Six pairs in 12 random-matrix levels, with repulsive pairing

A grain has 12 twofold levels at ε₁, …, ε₁₂ = 0, 1, 1.7, 2.9, 3.9, 4.3, 5.7, 6.5, 7.4, 8.9, 10.1, 11. With b_i† creating a pair in level i and n_i = b_i†b_i = 0 or 1, H = Σ 2ε_i n_i − Σ G_ij b_i†b_j, where G_ij = −1 for all i and j. Bound the lowest energy E of 12 electrons that are all paired (924 states).

After allowing for any numerical error, bounds are rounded outwards (lower ones down, upper ones up). Gaps come from the printed numbers.

The best single filling of six levels gives E ≤ 27.6 + 6 = 33.6. Second-order perturbation theory lowers that by 1²/2.8 + 1²/3.6 + 1²/4.4 + 1²/5.2 + … (36 terms) ≈ 3.849, to 29.751, which the bounds below show to be under E. ⟨H⟩ is linear in the positive matrix P_ij = ⟨b_i†b_j⟩ of trace 6, and a single pair's energies are ≥ 0.36, 2.37, 3.96, 6.28, …, so E ≥ 6·0.36 = 2.16. Yang's cap of 6·7/12 = 7/2 on P's eigenvalues gives E ≥ (7/2)·0.36 + (5/2)·2.37 ≥ 7.18.

Projected BCS gives E ≤ 31.818 and diagonalization gives E ≤ 31.719, a gain of 1.881 on the single filling, and gaps are shares of that. Minimizing ⟨H⟩ under more and more conditions that every state obeys (⪰ 0 marks a Gram matrix) gives lower bounds:
(1) P ⪰ 0, ⟨n_i⟩ ≤ 1 and Σ⟨n_i⟩ = 6 (78 moments, 30 ms): E ≥ 27.599, gap 219%. This optimum has |P(3,4)| = 0.31, above √((1 − ⟨n₃⟩)(1 − ⟨n₄⟩)) = √((1 − 1.00)(1 − 1.00)), which (2) forbids.
(2) Holes, ⟨b_i b_j†⟩ ⪰ 0 (78 moments, 40 ms): E ≥ 31.690, gap 1.5%.
(3) Positive density matrices for all 66 sets of two levels (144 moments, 0.2 s): E ≥ 31.690, no gain to these digits.
(4) ⟨n_i n_j⟩ ⪰ 0 and Σ_j ⟨n_i n_j⟩ = 6⟨n_i⟩ (144 moments, 0.2 s): E ≥ 31.692, gap 1.4%.
(5) The 24 matrices ⟨m b_i†b_j + (1 − m) b_j b_i†⟩ ⪰ 0, with m = n_k or 1 − n_k and i, j ≠ k (144 moments, 0.3 s): E ≥ 31.692, no gain to these digits.
(6) Both halves of (5) separately, with Σ_(k≠i,j) ⟨n_k b_i†b_j⟩ = 5 P_ij for i ≠ j (804 moments, 0.8 s): E ≥ 31.702, gap 0.90%.
At (5), dropping (2) gives 31.586, (3) gives 31.690 and (4) gives 31.690.

Some of the moments at some of these optima (uncertified), beside the trial states':
optimum | (1) | (2) | (4) | (6) | projected BCS | diagonalization
⟨n₁⟩ | 1.00 | 0.99 | 0.99 | 0.99 | 0.99 | 0.99
⟨n₃⟩ | 1.00 | 0.99 | 0.99 | 0.99 | 0.99 | 0.99
⟨n₄⟩ | 1.00 | 0.98 | 0.98 | 0.98 | 0.98 | 0.98
⟨n₅⟩ | 1.00 | 0.97 | 0.97 | 0.97 | 0.98 | 0.97
⟨n₆⟩ | 1.00 | 0.96 | 0.96 | 0.96 | 0.97 | 0.96
⟨n₇⟩ | 0.00 | 0.05 | 0.05 | 0.05 | 0.03 | 0.05
⟨n₈⟩ | 0.00 | 0.03 | 0.03 | 0.03 | 0.02 | 0.03
⟨n₉⟩ | 0.00 | 0.02 | 0.02 | 0.02 | 0.02 | 0.02
⟨n₁₀⟩ | 0.00 | 0.01 | 0.01 | 0.01 | 0.01 | 0.01
⟨n₁₂⟩ | 0.00 | 0.01 | 0.01 | 0.01 | 0.01 | 0.01
P(6,1) | −0.24 | 0.02 | 0.02 | 0.02 | 0.01 | 0.02
P(6,5) | −0.26 | 0.04 | 0.04 | 0.04 | 0.03 | 0.03
P(6,7) | 0.00 | −0.15 | −0.15 | −0.15 | −0.09 | −0.14
P(6,8) | 0.00 | −0.10 | −0.11 | −0.10 | −0.08 | −0.10
P(6,12) | 0.00 | −0.04 | −0.04 | −0.04 | −0.04 | −0.04
P's top eigenvalue | 1.34 | 1.20 | 1.20 | 1.19 | 1.15 | 1.18

So E is 31.702 to 31.719, with the lower bound from step (6), whose own certificate isn't printed. Other sectors are bounded by separate runs of step (6) and of the trial states. With levels 6 and 7 blocked by single electrons (energy 4.3 + 5.7) and five pairs in the rest, the total is 32.741 to 32.750. Breaking that pair changes the energy by 1.022 to 1.048, against 1.4 without interaction. With levels 5 and 7 blocked by single electrons (energy 3.9 + 5.7) and five pairs in the rest, the total is 33.118 to 33.128. Breaking that pair changes the energy by 1.399 to 1.426, against 1.8 without interaction.